Bounds on the strength of the ¹A₁ → ¹B₂ line of 4-pyrone

4-Pyrone, C₅H₄O₂, is the planar ring O–CH–CH–C(O)–CH–CH, numbered 1 to 6 in that order, with O7 on C4. The ring atoms lie on a circle in the yz plane, with z pointing from its centre to O1 and numbers increasing from +z towards +y, and outside bonds are radial. Its bonds, and their symmetric copies, are O1–C2 = 1.34, C2–C3 = 1.36, C3–C4 = 1.47, C4–O7 = 1.23 and C–H = 1.09 Å. Ĥ is the Coulomb Hamiltonian of 8 π electrons (42 more are frozen) in 7 orbitals: π₁² π₂² π₃² π₄² of Hartree–Fock (RHF) in cc-pVDZ, and the 3 virtual π combinations closest to the STO-3G space. Its rounded integrals define a finite-basis problem, not the continuum one. Energies are in mEh, with totals counted from E(RHF) = −341.382 Eh. The Fock levels are π₁ −670 (66% on O1), π₂ −529 (44% on O7), π₃ −401 (26% each on C2 and C6), π₄ −352 (27% on O7), π₅ 179 (28% on C4), π₆ 224 (26% each on C3 and C5) and π₇ 413 (34% on C4). Percentages are uncertified weights of orbitals on atoms and, below, of vectors in excitations i → a of the RHF determinant (only the largest are listed). The active orbitals are then relaxed to minimize the mean energy of the two states below (CASSCF), and keep their names.

ψ₀ is the lowest of 260 ¹A₁ states and ψ₁ the lowest of 230 ¹B₂ states (in C₂v), ω above it. Bound T = |⟨ψ₁|Σy|ψ₀⟩|, with the sum over electrons, in bohr, and this component's oscillator strength f = ⅔ωT² (ω in Eh), given sharp floors under the next level of each symmetry. The trial pairs φ₀, φ₁ start from the determinant with RHF's occupations and its best combination of single excitations (rank 0/1), and are improved by the Ritz method in their Krylov spaces. Bounds are rounded outwards. Widths are taken from the printed bounds; other table entries, intermediate steps and diagnostics use unrounded values.

As an exception, the bounds on f come from the printed ones on T and ω. The sines s₀ and s₁ and the margin e are rounded up, and the percentage after “at least” down.

ψ₁ is 69% π₄ → π₆, 7.1% π₂ π₄ → π₅ π₆ and 6.1% π₄² → π₅ π₆. The second levels, rounded down and proved by untimed Cholesky factorizations, are β = 192 for ¹A₁ (39% π₄ → π₅) and 244 for ¹B₂ (48% π₃ → π₅). Filling the highest eigenvalues of y in these orbitals, 2.39, 2.26, 0 and 0, with 8 electrons gives ‖Σy‖ ≤ 9.4.

A trial state with mean energy E and spread σ is within an angle tan θ ≤ σ/(β − E) of its target; call the resulting sines s₀ and s₁. Let t = |⟨φ₁|Σy|φ₀⟩|, and let Δ_j = √(‖Σy φ_j‖² − t²) be the size of whatever else the operator makes of φ_j. Splitting each ψ along and across its φ, Cauchy–Schwarz puts T within e = s₁Δ₀ + s₀Δ₁ + s₀s₁‖Σy‖ of t cos θ₀ cos θ₁.

At Krylov 12, tan θ₀ ≤ 0.5545/(192 + 76.462) and tan θ₁ ≤ 8.022/(244 − 168.537), so s₀ = 0.00207 and s₁ = 0.106. There t = 0.3813, Δ₀ = 1.50 (34% π₂ → π₆ and 34% π₃ → π₅) and Δ₁ = 2.44 (23% π₄ → π₇ and 18% π₃ → π₆). So e = 0.106×1.50 + 0.00207×2.44 + 0.00207×0.106×9.4 ≈ 0.17, and T lies between 0.9944×0.3813 − e and 0.3813 + e, in [0.21, 0.55]. Temple's corrections σ²/(β − E) are 0.00115 and 0.853, which put ω in [244.14, 245.00] about E₁ − E₀ = 244.999.
trial pair | dimensions | ms | t | Δ₀ | Δ₁ | s₀ | s₁ | T | ω | f
rank 0/1 | 1/5 | 0.2 | 0.5161 | 1.63 | 2.66 | no bound, as E > β | – | – | – | –
Krylov 2 | 2/2 | 0.3 | 0.5047 | 1.52 | 2.46 | 0.392 | 0.943 | [0, 6.4] | [−63, 314] | ≤ 8.6
Krylov 4 | 4/4 | 0.4 | 0.4888 | 1.49 | 2.37 | 0.121 | 0.745 | [0, 2.8] | [182, 263] | [0, 1.4]
Krylov 6 | 6/6 | 0.6 | 0.4519 | 1.49 | 2.37 | 0.0458 | 0.542 | [0, 1.7] | [222, 253] | [0, 0.49]
Krylov 8 | 8/8 | 0.7 | 0.4013 | 1.50 | 2.43 | 0.0181 | 0.494 | [0, 1.3] | [223, 248] | [0, 0.28]
Krylov 12 | 12/12 | 1 | 0.3813 | 1.50 | 2.44 | 0.00207 | 0.106 | [0.21, 0.55] | [244.14, 245.00] | [0.007, 0.050]
Krylov 16 | 16/16 | 1 | 0.4113 | 1.49 | 2.46 | 0.000150 | 0.0286 | [0.368, 0.455] | [244.788, 244.851] | [0.022, 0.034]
Krylov 24 | 24/24 | 2 | 0.4154 | 1.49 | 2.47 | 4.19×10⁻⁷ | 0.000636 | [0.4144, 0.4164] | [244.843, 244.844] | [0.02803, 0.02831]

At Krylov 16, 99% of e comes from the upper state's angle alone; the upper state is 76 below its β, and the lower one 268. At Krylov 24, where one trial state is all but exact, T's interval, of first order in the errors, is 0.48% of its middle wide, while ω's, of second order, is 0.00041%. This space has no diffuse or outer correlating orbitals, so the real line can lie far from the model's. The starting pair gives f = 0.0478, at least 68% too high.